Density-matrix bounds for H₂CAsH as the orbital space grows

The model geometry is planar Cs, with these bond lengths in Å: C–As 1.78; C–H1 1.09; C–H2 1.09; As–H3 1.53. Angles: H1–C–As 120°, H2–C–As 125°, H3–As–C 96°. Dihedral: H1–C–As–H3 180°. H(M) is the Coulomb Hamiltonian of 10 electrons in the 5 highest filled orbitals of restricted Hartree–Fock/cc-pVDZ and the first M − 5 of their MP2 natural virtual orbitals, with 16 inner orbitals (12 a′, 4 a″) kept full. This finite model is defined by its integrals in double precision, and its lower bounds say nothing about the continuum.

Orbitals (Cs labels; main atomic weights; outer means beyond the valence shells):
1 (a′): σ(C–As, As–H3); As 4s 41%, C 2p 22%, H3 1s 13%
2 (a′): σ(C–H); C 2p 54%, H2 1s 22%
3 (a′): σ(C–As, C–H, As–H); C 2p 33%, As 4p 31%, H3 1s 23%
4 (a′): mixed; As 4p 58%, As 4s 18%
5 (a″): π(C–As); As 4p 52%, C 2p 47%
6 (a″): π*(C–As); C 2p 52%, As 4p 47%
7 (a′): σ*(C–As); As 4p 50%, C 2p 25%
8 (a′): σ*(As–H3); H3 1s 36%, As 4p 34%, non-valence 10%
9 (a′): σ*(C–H); C 2p 40%, H2 1s 27%
10 (a′): outer
11 (a′): σ*(C–H); C 2s 31%, H1 1s 22%, H2 1s 18%, non-valence 19%

E(M) is its lowest singlet eigenvalue, in millihartree (mEh) from the Hartree–Fock determinant Φ, at −2273.7348 hartree. How tight are the lower bounds at M = 6, 7, 8, 9, 10 and 11, and does a bound for one space hold in the next?

Energy bounds are rounded outwards (lower ones down, upper ones up), and the tabulated MP2, CCSD and CCSD(T) energies towards E. The gaps and percentages that follow come from the printed numbers, and are rounded up where marked ≤.

⟨H⟩ is linear in the one- and two-electron density matrices (the moments), so its minimum under conditions that every state obeys is a lower bound, here certified in interval arithmetic. The minimizing moments are called the optimum. With annihilators a, occupations n = a†a and their total N, ⟨B†B⟩ ≥ 0 for any linear combination B of monomials aa (D), a†a† (Q) or a†a (G). For aaa (T1) or a†aa (T2), the three-electron terms cancel in ⟨B†B + BB†⟩ ≥ 0. The moments are spin-invariant, and obey the sum rules ⟨X(N − 10)⟩ = ⟨XS_z⟩ = 0 for X = 1 or a†a.

The MP2 occupations of orbitals 6 to 11 are 0.059, 0.028, 0.018, 0.015, 0.011, 0.0091. Full CI gives the trial states Ψ, which are numerically exact.
M | determinants | totally symmetric singlet functions | distinct moments | E ≤
6 | C(6,5)² = 36 | 13 | 204 | −29.7322
7 | C(7,5)² = 441 | 106 | 365 | −49.8847
8 | C(8,5)² = 3,136 | 616 | 616 | −66.296
9 | C(9,5)² = 15,876 | 2,744 | 990 | −80.53
10 | C(10,5)² = 63,504 | 9,996 | 1,526 | −93.51
11 | C(11,5)² = 213,444 | 31,248 | 2,269 | −107.22

Lower bounds, each with its gap over the correlation energy −E(M) and its seconds (– was not run):
M | DQ | DQG | DQG+T1 | DQG+T1+T2
6 | −29.7323 (≤ 0.00034%, 0.05) | −29.7323 (≤ 0.00034%, 0.1) | −29.7323 (≤ 0.00034%, 0.2) | −29.7323 (≤ 0.00034%, 0.7)
7 | −149.8 (200%, 0.1) | −52.24 (4.7%, 0.2) | −51.293 (2.8%, 0.5) | −49.9323 (0.095%, 2.6)
8 | −231.8 (250%, 0.2) | −74.18 (12%, 0.4) | −69.76 (5.2%, 1.1) | −66.509 (0.32%, 7.2)
9 | −582 (623%, 0.5) | −96.26 (20%, 0.8) | −86.70 (7.7%, 2.0) | –
10 | −854 (813%, 2.3) | −115.8 (24%, 2.7) | −102.21 (9.3%, 5.5) | –
11 | −1572 (1366%, 58) | −137.7 (28%, 7.0) | −120.19 (12%, 85) | –
At M = 6 there are only two holes, for which Q is exact.

At M = 7 (moments are uncertified), the DQG optimum violates T1, for example on orbitals 3 [σ(C–As, C–H, As–H)], 4 [mixed], 5 [π(C–As)], 6 [π*(C–As)] and 7 [σ*(C–As)]. Take B₁ = a₄↓a₄↑a₃↑, B₂ = a₇↑a₆↑a₅↓, B₃ = a₇↓a₇↑a₄↑ and B₄ = a₇↓a₇↑a₃↑, with {B₁†, B₂} = 0 (braces are anticommutators).
rounded mean of | Ψ | DQG
{B₁†, B₁} = n₃↑n₄↑n₄↓ + (1−n₃↑)(1−n₄↑)(1−n₄↓) = 1 − n₃↑ − n₄↑ − n₄↓ + n₃↑n₄↑ + n₃↑n₄↓ + n₄↑n₄↓ | 0.98531 | 0.98496
{B₂†, B₂} = n₅↓n₆↑n₇↑ + (1−n₅↓)(1−n₆↑)(1−n₇↑) | 0.00505 | 0.00547
{B₃†, B₃} = n₄↑n₇↑n₇↓ + (1−n₄↑)(1−n₇↑)(1−n₇↓) | 0.00479 | 0.00482
{B₄†, B₄} = n₃↑n₇↑n₇↓ + (1−n₃↑)(1−n₇↑)(1−n₇↓) | 0.00322 | 0.00341
{B₁†, B₃} = −[n₄↑ + (1−n₄↑)]a†₃↑a†₄↓a₇↓a₇↑ = −a†₃↑a†₄↓a₇↓a₇↑ | 0.02263 | 0.02373
{B₁†, B₄} = [n₃↑ + (1−n₃↑)]a†₄↑a†₄↓a₇↓a₇↑ = a†₄↑a†₄↓a₇↓a₇↑ | −0.03986 | −0.04816
{B₂†, B₃} = −[n₇↑ + (1−n₇↑)]a†₅↓a†₆↑a₇↓a₄↑ = −a†₅↓a†₆↑a₇↓a₄↑ | 0.00166 | 0.00228
{B₂†, B₄} = −[n₇↑ + (1−n₇↑)]a†₅↓a†₆↑a₇↓a₃↑ = −a†₅↓a†₆↑a₇↓a₃↑ | 0.00125 | 0.00192
{B₃†, B₄} = [n₇↑n₇↓ − (1−n₇↑)(1−n₇↓)]a†₄↑a₃↑ = −(1 − n₇↑ − n₇↓)a†₄↑a₃↑ | −0.00143 | −0.00259
For B = B₁ − 9B₂ + 9B₃ + 18B₄, the last column gives ⟨B†B + BB†⟩ = 0.98496 + 81×0.00547 + 81×0.00482 + 324×0.00341 + 18×0.02373 − 36×0.04816 − 162×0.00228 − 324×0.00192 − 324×0.00259 = −0.21393, against 0.66077 in Ψ. Alone, this 4×4 block gives E ≥ −52.22, closing 0.8% of the gap.

At M = 7, the DQG optimum violates T2, for example on orbitals 5 [π(C–As)], 6 [π*(C–As)] and 7 [σ*(C–As)]. Take B₁ = a†₅↓a₇↑a₆↑, B₂ = a†₆↓a₇↑a₅↑ and B₃ = a†₇↓a₆↑a₅↑.
rounded mean of | Ψ | DQG
{B₁†, B₁} = (1−n₅↓)n₆↑n₇↑ + n₅↓(1−n₆↑)(1−n₇↑) = n₅↓ − n₅↓n₆↑ − n₅↓n₇↑ + n₆↑n₇↑ | 0.9401 | 0.9385
{B₂†, B₂} = n₅↑(1−n₆↓)n₇↑ + (1−n₅↑)n₆↓(1−n₇↑) | 0.0443 | 0.0478
{B₃†, B₃} = n₅↑n₆↑(1−n₇↓) + (1−n₅↑)(1−n₆↑)n₇↓ | 0.0026 | 0.0012
{B₁†, B₂} = −[n₇↑ + (1−n₇↑)]a†₆↑a†₆↓a₅↓a₅↑ = −a†₆↑a†₆↓a₅↓a₅↑ | 0.1937 | 0.2025
{B₁†, B₃} = [n₆↑ + (1−n₆↑)]a†₇↑a†₇↓a₅↓a₅↑ = a†₇↑a†₇↓a₅↓a₅↑ | −0.0137 | −0.0097
{B₂†, B₃} = −[n₅↑ + (1−n₅↑)]a†₇↑a†₇↓a₆↓a₆↑ = −a†₇↑a†₇↓a₆↓a₆↑ | −0.0054 | −0.0051
For B = B₁ − 5B₂ − 8B₃, the last column gives ⟨B†B + BB†⟩ = 0.9385 + 25×0.0478 + 64×0.0012 − 10×0.2025 + 16×0.0097 − 80×0.0051 = −0.0675, against 0.0642 in Ψ. Alone, this 3×3 block gains next to nothing.

At M = 8, the DQG optimum violates T1, for example on orbitals 3 [σ(C–As, C–H, As–H)], 4 [mixed], 6 [π*(C–As)] and 7 [σ*(C–As)]. Take B₁ = a₇↑a₆↑a₃↑ and B₂ = a₇↑a₆↑a₄↑.
rounded mean of | Ψ | DQG
{B₁†, B₁} = n₃↑n₆↑n₇↑ + (1−n₃↑)(1−n₆↑)(1−n₇↑) = 1 − n₃↑ − n₆↑ − n₇↑ + n₃↑n₆↑ + n₃↑n₇↑ + n₆↑n₇↑ | 0.0049 | 0.0038
{B₂†, B₂} = n₄↑n₆↑n₇↑ + (1−n₄↑)(1−n₆↑)(1−n₇↑) | 0.0065 | 0.0024
{B₁†, B₂} = [n₆↑n₇↑ − (1−n₆↑)(1−n₇↑)]a†₃↑a₄↑ = −(1 − n₆↑ − n₇↑)a†₃↑a₄↑ | −0.0049 | −0.0041
In the last column the cross term's size exceeds the Cauchy–Schwarz limit √(0.0038×0.0024) = 0.0030. For B = B₁ + B₂, ⟨B†B + BB†⟩ = 0.0038 + 0.0024 − 2×0.0041 = −0.0020, against 0.0016 in Ψ. Alone, this 2×2 block gives E ≥ −74.15, closing 0.4% of the gap.

At M = 8, the DQG optimum violates T2, for example on orbitals 3 [σ(C–As, C–H, As–H)], 4 [mixed], 6 [π*(C–As)] and 7 [σ*(C–As)]. Take B₁ = a†₄↓a₇↑a₆↑, B₂ = a†₆↓a₇↑a₄↑ and B₃ = a†₆↓a₇↑a₃↑.
rounded mean of | Ψ | DQG
{B₁†, B₁} = (1−n₄↓)n₆↑n₇↑ + n₄↓(1−n₆↑)(1−n₇↑) = n₄↓ − n₄↓n₆↑ − n₄↓n₇↑ + n₆↑n₇↑ | 0.9342 | 0.9326
{B₂†, B₂} = n₄↑(1−n₆↓)n₇↑ + (1−n₄↑)n₆↓(1−n₇↑) | 0.0066 | 0.0066
{B₃†, B₃} = n₃↑(1−n₆↓)n₇↑ + (1−n₃↑)n₆↓(1−n₇↑) | 0.0058 | 0.0029
{B₁†, B₂} = −[n₇↑ + (1−n₇↑)]a†₆↑a†₆↓a₄↓a₄↑ = −a†₆↑a†₆↓a₄↓a₄↑ | 0.0284 | 0.0502
{B₁†, B₃} = −[n₇↑ + (1−n₇↑)]a†₆↑a†₆↓a₄↓a₃↑ = −a†₆↑a†₆↓a₄↓a₃↑ | 0.0116 | 0.0150
{B₂†, B₃} = [(1−n₆↓)n₇↑ − n₆↓(1−n₇↑)]a†₄↑a₃↑ = −(n₆↓ − n₇↑)a†₄↑a₃↑ | −0.0017 | −0.0036
For B = B₁ − 10B₂ − 11B₃, the last column gives ⟨B†B + BB†⟩ = 0.9326 + 100×0.0066 + 121×0.0029 − 20×0.0502 − 22×0.0150 − 220×0.0036 = −0.1825, against 1.0988 in Ψ. Alone, this 3×3 block gives E ≥ −74.16, closing 0.3% of the gap.

The best bounds enclose the fall in E at each step. The last two columns name the first trial state that lies below the smaller space's lower bound.
step | at least | at most | undercuts DQG | undercuts DQ
6 → 7 | −29.7323 − (−49.8847) = 20.1524 | −29.7322 − (−49.9323) = 20.2001 | M = 7 | M = 7
7 → 8 | −49.9323 − (−66.296) = 16.3637 | −49.8847 − (−66.509) = 16.6243 | M = 8 | none here
8 → 9 | −66.509 − (−80.53) = 14.021 | −66.296 − (−86.70) = 20.404 | M = 9 | none here
9 → 10 | −86.70 − (−93.51) = 6.81 | −80.53 − (−102.21) = 21.68 | M = 11 | none here
10 → 11 | −102.21 − (−107.22) = 5.01 | −93.51 − (−120.19) = 26.68 | none here | none here
So a bound does not carry over: the best one for M = 6, 7, 8, 9 or 10 is provably false in the next space.

Floating-point approximations, and the side of E(M) on which the bounds put them:
M | MP2 | CCSD | CCSD(T)
6 | −16.2 above | −29.7322 undecided | −29.7322 undecided
7 | −37.9 above | −49.42 above | −49.66 above
8 | −49.8 above | −65.69 above | −66.02 above
9 | −63.4 above | −79.70 above | −80.18 above
10 | −77.4 above | −92.20 above | −93.02 above
11 | −88.3 above | −105.56 above | −106.62 above
With all 35 virtual orbitals, MP2 gives −200.6.